Ground-state energy in 10 dimensions of matter with the Yukawa repulsion exp(−6r)/r

Identical classical particles lie in 10 dimensions at mean density 1, with the pair energy v(r) = exp(−6r)/r. Bound e₀, the infimum of the energy per particle e over all periodic configurations, with any cell and any number of particles in it.

Bounds are rounded outwards (lower ones down, upper ones up). Gaps come from the printed bounds, and shares of the slack are rounded so that they add up.

The potential is a mixture of Gaussians, v = ∫ exp(−τr²) dμ with dμ = exp(−9/τ) dτ/√(πτ). Each is positive and has a positive transform, so it contributes at least the larger of 0 and [(π/τ)⁵ − 1]/2. So split v at τ = π into the narrow part s and the wide part w, with ŵ(k) = ∫₀^π (π/τ)⁵ exp(−π²k²/τ) dμ. Poisson summation gives
e = b + ½ Σ n s(r) + ½ Σ m ŵ(k),
where n is the mean number of partners at distance r, m ≥ 0 is the Bragg intensity at |k| > 0 (1 for each reciprocal vector of a lattice), and transforms use exp(−2πik·x). Both sums are nonnegative, as in Onsager's argument, so e₀ ≥ b = [ŵ(0) − w(0)]/2 ≈ (0.078221 − 0.0139014)/2, which rounds down to 0.0321598.

Crystals, with both sums taken over all shells and their tails bounded:
crystal | first two r (n) | ½ Σ n s | first two k (m) | ½ Σ m ŵ | e, at most
D₁₀⁺ | 1.414 (180), 1.581 (512) | 0.003059 | 1.414 (180), 1.581 (512) | 0.002359 | 0.037578
D₁₀ | 1.32 (180), 1.866 (3380) | 0.005790 | 1.072 (20), 1.516 (180) | 0.005298 | 0.043248
D₁₀* | 1.072 (20), 1.516 (180) | 0.0081252 | 1.32 (180), 1.866 (3380) | 0.0042332 | 0.044519
A₁₀ | 1.254 (110), 1.774 (1980) | 0.006959 | 1.075 (22), 1.442 (110) | 0.005793 | 0.044912
A₁₀* | 1.075 (22), 1.442 (110) | 0.008864 | 1.254 (110), 1.774 (1980) | 0.004947 | 0.045971
ℤ¹⁰ | 1 (20), 1.414 (180) | 0.015620 | 1 (20), 1.414 (180) | 0.009601 | 0.057381

The sums can't both be small. For any radial Schwartz function g, Σ n g(r) − Σ m ĝ(k) = ĝ(0) − g(0), so g ≤ s and ĝ ≥ −ŵ give Cohn and Kumar's bound e₀ ≥ b + [ĝ(0) − g(0)]/2. One shell, the same in r and k, satisfies this identity for every cubic in x = πr² times e⁻ˣ if 2x² − 21x + 42 = 0 and n = m = eˣ/((2/5)x − 1). The larger root is x = 7.812, so r = 1.5769 and n = 1162. A cubic can thus gain at most (1162/2)(3.835×10⁻⁶ + 3.061×10⁻⁶), which rounds up to 0.00401. With x = πr² and y = πk², the transform takes x, x², x³ times e⁻ˣ to 5 − y, 30 − 12y + y², 210 − 126y + 21y² − y³ times e⁻ʸ. So
g = (−0.00268 + 0.000386x + 0.000653x² − (6.45×10⁻⁵)x³) e⁻ˣ has
ĝ = (0.005295 − (9.5×10⁻⁵)y − 0.0007015y² + (6.45×10⁻⁵)y³) e⁻ʸ.
Interval arithmetic proves both inequalities for this pair, which gains 0.0039875: e₀ ≥ 0.0361.

Optimized polynomials, verified in the same way. Gaps are relative to the correlation energy, 0.01343, by which the upper bound undercuts the 0.05101 of uncorrelated particles. The shells (uncertified) are the first with a weight over 0.001 in the relaxed optimum, the cheapest n, m ≥ 0 that obey Poisson's formula to that degree. No configuration need have them.
degree | r (n) | k (m) | lower bound | gap | seconds
3 | 1.577 (1162) | 1.577 (1162) | 0.03616 | 11% | 0.07
7 | 1.521 (723), 2.152 (1.64×10⁴) | 1.521 (723), 2.152 (1.64×10⁴) | 0.036851 | 5.4% | 0.09
11 | 1.509 (649), 2.086 (10338) | 1.509 (649), 2.086 (10338) | 0.036995 | 4.3% | 0.1
19 | 1.505 (626), 2.062 (8640) | 1.505 (626), 2.062 (8640) | 0.037041 | 4.0% | 0.2
31 | 1.505 (624), 2.06 (8465) | 1.504 (624), 2.06 (8465) | 0.037044 | 4.0% | 0.3
So 0.037044 ≤ e₀ ≤ 0.037578.

On the D₁₀⁺ crystal, the slack n (s − g)/2 or m (ŵ + ĝ)/2 of the last g is shared as 34.2% at r = 1.414, 14.8% at r = 1.581, 2.1% at r = 2, 29.7% at k = 1.414, 13.6% at k = 1.581, 2.0% at k = 2 and 3.6% farther out.